A donor off centre in a square quantum well

An electron between hard walls at z = 0 and 1 has H = ½p² − 1/r, with r measured from z = 0.375 on the axis, in effective atomic units. In the continuum, enclose E, the second level with L_z = 0, measured from ½π².

Bounds are rounded outwards (lower ones down, upper ones up), with the costs Δ rounded down, and θ and the lowest K up. Percentages come from the printed bounds, and the one after “at most” is rounded up.

With ρ the distance in the plane, 1/r ≤ 1/ρ gives the two-dimensional level n = 3/2, E ≥ −2/9.

Subband n is sin(nπz). The next six subbands, 2, 3, 4, 5, 6 and 7, cost 3, 8, 15, 24, 35 and 48 times ½π² more than the lowest, or at least Δ = 14.8, 39.4, 74, 118, 172 and 236. Hydrogen's ground state gives ⟨1/r⟩ ≤ √(2⟨K⟩) for the whole kinetic energy K. The ratio of that bound to K's excess over the threshold falls as K grows. So in the higher subbands it is greatest at their lowest K, about 19.8, where it's √39.6/14.8 ≤ θ = 0.43. So 0.57Δ is left after the attraction. Let V(ρ) be the elements of 1/r from the lowest subband, with V₁ the diagonal one. Keeping that subband alone, the planar well of depth V₁ bounds E from above. Completing a square with each higher subband's remaining cost gives the deeper well W = V₁ + ΣV²/(0.57Δ), which bounds it from below. The table shows three of the V. Its W sums five, unrounded, and charges the rest of the variance to the sixth Δ.
ρ | 1/ρ | V₁ | V to 2 | V to 3 | V to 4 | variance of 1/r | W | 0.99/ρ + 0.003
0.04 | 25.0 | 8.71 | 3.7 | −2.3 | −3.5 | 42 | 11.0 | 24.8
0.07 | 14.3 | 6.89 | 2.5 | −1.6 | −2.0 | 14 | 7.83 | 14.1
0.1 | 10.0 | 5.77 | 1.8 | −1.2 | −1.2 | 6.3 | 6.24 | 9.90
0.3 | 3.33 | 2.83 | 0.36 | −0.27 | −0.098 | 0.21 | 2.85 | 3.30
0.5 | 2.00 | 1.85 | 0.12 | −0.095 | −0.013 | 0.024 | 1.86 | 1.98
0.9 | 1.11 | 1.08 | 0.027 | −0.022 | 1.5e-4 | 0.0012 | 1.08 | 1.10
2 | 0.500 | 0.497 | 0.0027 | −0.0023 | 1.7e-4 | 1.3e-5 | 0.497 | 0.498
3 | 0.333 | 0.332 | 8.2e-4 | −6.9e-4 | 5.9e-5 | 1.2e-6 | 0.332 | 0.333
6 | 0.167 | 0.167 | 1.0e-4 | −8.8e-5 | 8.1e-6 | 1.9e-8 | 0.167 | 0.168
10 | 0.100 | 0.100 | 2.2e-5 | −1.9e-5 | 1.8e-6 | 8.8e-10 | 0.100 | 0.102
The last column is proved to exceed W, so E ≥ −0.003 − 0.99²/(2·1.5²) ≥ −0.221. The mean squared separation along z is 1·(19/192 − 0.5/π²) ≈ 0.048298, so far out V₁ ≈ 1/ρ − 0.0241/ρ³.

Fine staircases put V₁'s level between −0.18068 and −0.18025, so E ≤ −0.18025. All the V² add up to the variance of 1/r in the lowest subband, so W's sum can stop after a few terms, with the remainder charged to the next Δ:
terms | next Δ | lower | gap/binding | seconds
0 | 14.8 | −0.18904 | 4.9% | 0.8
1 | 39.4 | −0.18525 | 2.8% | 0.8
2 | 74 | −0.18444 | 2.3% | 0.8
3 | 118 | −0.18424 | 2.2% | 0.8
5 | 236 | −0.18409 | 2.1% | 0.8
So one subband misses at most 2.2% of the binding energy, which is taken at the upper bound. The staircases' own error is 11% of the last gap.

The one-subband state has ⟨ρ⟩ ≈ 4.27 and ⟨V₁⟩ ≈ 0.337, and ⟨V²⟩/Δ is 0.020/14.8 ≈ 0.0014 for 2, 0.0083/39.4 ≈ 2.1e-4 for 3, 0.014/74 ≈ 1.9e-4 for 4, 8.7e-4/118 ≈ 7.4e-6 for 5 and 0.0033/172 ≈ 1.9e-5 for 6 (uncertified).

Scaling the whole geometry, with each E measured from its own subband:
width | θ | lower | upper | gap/binding
0.3 | 0.13 | −0.203189 | −0.202700 | 0.24%
0.6 | 0.26 | −0.19261 | −0.19119 | 0.74%
0.8 | 0.35 | −0.18771 | −0.18528 | 1.3%
1 | 0.43 | −0.18409 | −0.18025 | 2.1%
1.2 | 0.52 | −0.18189 | −0.17584 | 3.4%